Casimir inequalities for a spin-½ Heisenberg strip with four sites and two squares per cell

Each cell n ∈ ℤ has spins aₙ, bₙ, cₙ and dₙ of length ½ (ħ = 1), and

H = Σₙ [aₙ·bₙ + aₙ·cₙ + bₙ·dₙ + aₙ·aₙ₊₁ + bₙ·bₙ₊₁ + cₙ·dₙ].

Bound the ground-state energy per cell, e, in exact rationals by adding angular momenta.

Bounds and percentage ranges are rounded outwards (lower ends down, upper ends up), but a fraction's decimal after ≈ is rounded to the nearest. The gap and percentages come from the printed bounds.

Averaged over n, let x = ⟨aₙ·bₙ⟩, y = ⟨aₙ·cₙ + bₙ·dₙ⟩/2, z = ⟨aₙ·aₙ₊₁ + bₙ·bₙ₊₁⟩/2 and u = ⟨cₙ·dₙ⟩, so that e = x + 2y + 2z + u. A block here is two groups of spins, with one coupling inside each and one between them. The pairs in a group of total length A add up to [A(A + 1) − Σs(s + 1)]/2, and groups of lengths A ≥ B have a scalar product in [−B(A + 1), AB]. A block's lowest level, averaged over its images under the lattice's symmetries, is a linear inequality on the means, and a linear program combines these.

Single bonds give x ≥ −3/4, y ≥ −3/4, z ≥ −3/4 and u ≥ −3/4, so e ≥ −3/4 − 3/2 − 3/2 − 3/4 = −9/2 = −4.5.

Blocks of three spins:
- a₁·(b₁ + a₂) ≥ −½×(1 + 1), so x + z ≥ −1 (the last optimum had −3/2).
- a₁·(c₁ + a₂) ≥ −½×(1 + 1), so y + z ≥ −1 (was −3/2).
- d₁·(b₁ + c₁) ≥ −½×(1 + 1), so y + u ≥ −1 (was −3/2).
Then e = (x + z) + (y + z) + (y + u) ≥ −1 − 1 − 1 = −3. An optimal point is x = −1/2, y = −1/2, z = −1/2, u = −1/2.

Blocks of four spins:
- a₁·(b₁ + c₁ + a₂) ≥ −½×(3/2 + 1), so x + y + z ≥ −5/4 (was −3/2).
- a₂·(a₁ + b₂ + a₃) ≥ −½×(3/2 + 1), so x + 2z ≥ −5/4 (was −3/2).
- a₂·(a₁ + c₂ + a₃) ≥ −½×(3/2 + 1), so y + 2z ≥ −5/4 (was −3/2).
Then e = (2/3)(x + y + z) + (1/3)(x + 2z) + (1/3)(y + 2z) + (y + u) ≥ −5/6 − 5/12 − 5/12 − 1 = −8/3 ≈ −2.6667. An optimal point is x = −5/12, y = −5/12, z = −5/12, u = −7/12.

Blocks of five spins:
- a₂·(a₁ + b₂ + c₂ + a₃) ≥ −½×(2 + 1), so x + y + 2z ≥ −3/2 (was −5/3).
Then e = (x + y + 2z) + (y + u) ≥ −3/2 − 1 = −5/2 = −2.5. An optimal point is x = −3/4, y = −1/4, z = −1/4, u = −3/4. Such blocks of six gain nothing in x, y, z and u alone.

All two-group blocks of up to six among nine consecutive spins (ordered a₁, b₁, c₁, d₁, a₂, …), with 16 unknowns, stay at −5/2.

From above, take products of blocks in which two groups at full length are coupled to their least total spin. The projection theorem gives the moments, and a bond between blocks has their product. Periods of 1 and 2 cells were searched.
- Single spins, repeated every two cells: point a₁, d₁, b₂, c₂ up and b₁, c₁, a₂, d₂ down. Then x = −1/4, y = −1/4, z = −1/4 and u = −1/4, so e ≤ −3/2 = −1.5.
- Pairs: nothing lower was found.
- Up to five spins, repeated every cell: couple a₁ + d₁ (spin 1) with b₁ + c₁ (spin 1) to a singlet, so that, for example, ⟨a₁·b₁⟩ = −1/2. Then x = −1/2, y = −1/2, z = 0 and u = −1/2, so e ≤ −2.

Numerically, locally translation-invariant density matrices on 11 spins certify e ≥ −2.333 (1 s for the best cluster tried), and a matrix-product state of bond dimension 32 certifies e ≤ −2.271 (1 s). The gap between the rational bounds −5/2 and −2 is 0.500, about 22% of |e| ≈ 2.271. By the numerical bounds, the rational lower bound's own error is 33 to 46% of that gap.

The matrix-product state has x = −0.405, y = −0.388, z = −0.266 and u = −0.559 (uncertified). Its excess over −5/2, which includes its own error, is the sum of each inequality's slack times its multiplier:

inequality | slack | multiplier | product
x + y + 2z ≥ −3/2 | 0.175 | 1 | 0.175
y + u ≥ −1 | 0.053 | 1 | 0.053

These products, from the rounded means, add up to 0.228.

With coupling J on the u bonds, e = x + 2y + 2z + Ju. The inequalities above give:

J | optimal x, y, z, u | e ≥
0 to 1 | −1/4, −3/4, −1/4, −1/4 | −9/4 − (1/4)J
1 to 4 | −3/4, −1/4, −1/4, −3/4 | −7/4 − (3/4)J